Weighted cluster bounds for the spinless t–V model on the hyperkagome lattice at n = 1/2

Spinless fermions move on an infinite three-dimensional lattice with sites A, B, C, D, E and F in each cell. Each cell's bonds, with the far end's cell offset in brackets, are A–B, A–C, A–D, B–C, B–E, C–F, D–B(1,0,0), D–E(1,0,0), E–C(0,1,0), E–F(0,1,0), F–A(0,0,1), F–D(0,0,1). Each site has four bonds.

  H = Σ_bonds [−t T_ij + V q_i q_j],

with T_ij = c†_i c_j + h.c. and q_i = n_i − ½. Here t = 1 and V = 3. There are n = 1/2 fermions per site, or 3 per cell, and e is the ground-state energy per site. How well do clusters of 2 to 14 sites bound e from below?

Bounds are rounded outwards (lower ones down, upper ones up), and a tiny safety margin can shift even round values. Unless stated otherwise, gaps and percentages come from the printed numbers.

Single bonds. First write H as a sum of two-site operators h.
  12 per cell: h = −T_12 + 3 q_1 q_2. With N = 0 to 2 fermions the lowest levels are 0.75, −1.75 and 0.75.
A bond holds N = 1 on average, and that level lies on the levels' lower convex hull, so e ≥ 2 × [−1.75] = −3.5000.

Upper bounds come from trial states. Uncorrelated sites, filled at random, have energy 0. A Hartree–Fock state with about equal densities on all sites gives e ≤ −1.1656. Separate rods holding 41/48 of the bonds, in matrix-product states of bond dimension 120, give e ≤ −1.1411. A gap is the distance from a lower bound to −1.1656, relative to the energy 1.1656 gained over the uncorrelated sites.

Anderson's clusters. Averaging a ground state over the lattice's symmetries keeps its energy and gives equivalent terms equal means. All sites are equivalent. So if a cluster operator h has the same total coefficient, for each type of term, as one cell of H − μ Σ q_i, then 6e = ⟨h⟩, which is at least the lowest level λ of h over all sectors of particle number. Each bound has its own best μ, and a cluster's means refer to a mixture of the lowest states of h with the right density. The table gives the lower bound on e when each total is shared equally, and when the shares are optimized. Sites are named by position, so B100 is site B of cell (1,0,0).
row | sites | shape | bonds | largest sector | equal weights | optimized | gap | seconds
(a) | A000 B000 C000 | triangle | 3 | 3 | −1.5001 | −1.5001 | 29% | <0.1
(b) | A000 B000 C000 D000 | triangle, one dangling site | 4 | 6 | −1.8988 | −1.5001 | 29% | <0.1
(c) | D000 A100 B100 C100 E100 | two triangles | 6 | 10 | −1.4709 | −1.4191 | 22% | <0.1
(d) | A000 D000 B100 E100 C110 F110 | two triangles, one dangling site | 7 | 20 | −1.6956 | −1.4191 | 22% | 0.2
(e) | D010 E100 A110 B110 C110 E110 F110 | three triangles | 9 | 35 | −1.4640 | −1.3906 | 19% | 0.2
(f) | A000 D000 A100 B100 C100 E100 C110 F110 | three triangles, one dangling site | 10 | 70 | −1.5913 | −1.3720 | 18% | 0.3
(g) | D011 E101 F110 A111 B111 C111 D111 E111 F111 | four triangles | 12 | 126 | −1.4407 | −1.3317 | 14% | 0.3
(h) | A000 D000 B100 E100 A110 B110 C110 F110 A111 D111 | four triangles, one dangling site | 13 | 252 | −1.5638 | −1.3310 | 14% | 1
(i) | A000 D000 A100 B100 C100 E100 A110 B110 C110 F110 A111 D111 | five triangles, one dangling site | 16 | 924 | −1.5136 | −1.3244 | 14% | 2
(j) | A001 D001 D011 B101 E101 F110 A111 B111 C111 D111 E111 F111 A112 D112 | six triangles, one dangling site | 19 | 3432 | −1.5099 | −1.3110 | 12% | 7
With equal weights (b), (d), (f), (h), (i) and (j) each lose to some smaller cluster. Optimized, (c) with 5 sites beats every equal-weight row.

Number the sites as listed, from 1. Row (b) has bonds 12 13 14 23. Its optimized weights, at μ = 2, round to
  h = −8(T_12 + T_13)/2 − 4 T_23 + 24(q_1 q_2 + q_1 q_3)/2 + 12 q_2 q_3 − 4 q_1 − 8(q_2 + q_3)/2.
With 0, 1, 2, … fermions the lowest levels are about 15.00, −9.000, −9.000, −9.000, 3.00. The proved minimum gives e ≥ −9.0001/6 ≥ −1.5001.

Row (c) has bonds 13 15 23 24 34 35. Its optimized weights, at μ = 1.15, round to
  h = −11.25(T_13 + T_23 + T_34 + T_35)/4 − 0.75(T_15 + T_24)/2 + 26.12(q_1 q_3 + q_2 q_3 + q_3 q_4 + q_3 q_5)/4 + 9.88(q_1 q_5 + q_2 q_4)/2 − 4.7(q_1 + q_2 + q_4 + q_5)/4 − 2.2 q_3.
The levels are about 12.45, −5.72, −8.514, −8.518, −8.513, 5.55. The proved minimum gives e ≥ −8.5180/6 ≥ −1.4197. A separate certificate, not shown, has less rounded coefficients, and its own minimum over all particle numbers gives −1.4191.

Row (d) has bonds 12 23 24 34 45 46 56. Its optimized weights, at μ = 1.15, round to
  h = −0.38 T_23 − 2.81 T_24 − 2.81 T_34 − 5.62(T_45 + T_46)/2 − 0.38 T_56 + 4.94 q_2 q_3 + 6.53 q_2 q_4 + 6.53 q_3 q_4 + 13.06(q_4 q_5 + q_4 q_6)/2 + 4.94 q_5 q_6 − 1.18 q_2 − 1.18 q_3 − 2.19 q_4 − 2.35(q_5 + q_6)/2.
The levels are about 12.45, −5.71, −8.514, −8.517, −8.517, −8.515, 5.55. The proved minimum gives e ≥ −8.5167/6 ≥ −1.4195. A separate certificate with less rounded coefficients gives −1.4191.

Row (g) has bonds 15 18 26 29 34 37 45 46 47 56 58 69. In its certificate, at μ = 1.04, h is the sum over rows of the coefficient times the average of the operators.
operators | equal share | mean at equal shares (uncertified) | optimized coefficient, rounded
T_ij, total −12:
  T_15, T_26, T_34, T_47, T_58, T_69 | 1/2 | 0.36 | −6.23
  T_18, T_29, T_37 | 1/4 | 0.71 | −1.03
  T_45, T_46, T_56 | 1/4 | 0.50 | −4.74
q_i q_j, total 36:
  q_1 q_5, q_2 q_6, q_3 q_4, q_4 q_7, q_5 q_8, q_6 q_9 | 1/2 | −0.05 | 12.57
  q_1 q_8, q_2 q_9, q_3 q_7 | 1/4 | −0.14 | 2.42
  q_4 q_5, q_4 q_6, q_5 q_6 | 1/4 | −0.08 | 21.01
q_i, total −6.24:
  q_1, q_2, q_3, q_7, q_8, q_9 | 2/3 | 0.02 | −2.52
  q_4, q_5, q_6 | 1/3 | −0.04 | −3.72
The levels are about 12.12, −1.57, −5.00, −7.75, −7.989, −7.991, −7.983, −7.49, −3.80, 5.88. The proved minimum gives e ≥ −7.9913/6 ≥ −1.3319. A separate certificate with less rounded coefficients gives −1.3317. Equal weights let ⟨T_18⟩ exceed ⟨T_15⟩ by 0.35, and the optimum brings both to about 0.44.

Reweighting (g) gains 0.1090, or 40% of its gap at equal weights. By the unrounded bounds of separate runs, reweighting only T_ij gives 62% of that gain, only q_i q_j gives 56% and only q_i gives 9%. Reweighting all but T_ij gives 57%, all but q_i q_j gives 67% and all but q_i gives 95%.

The gap 0.1661 of (g) splits among the terms of H by the difference of their uncertified means:
term | coefficient per site | mean in the bound | in the best trial state | part of the gap
T_ij | −2 | 0.4415 | 0.4386 | 0.006
q_i q_j | 6 | −0.0748 | −0.0481 | 0.160

Result: −1.3110 ≤ e ≤ −1.1656, a gap of 12%. The lower bound comes from row (j), by a separate certificate that is not shown.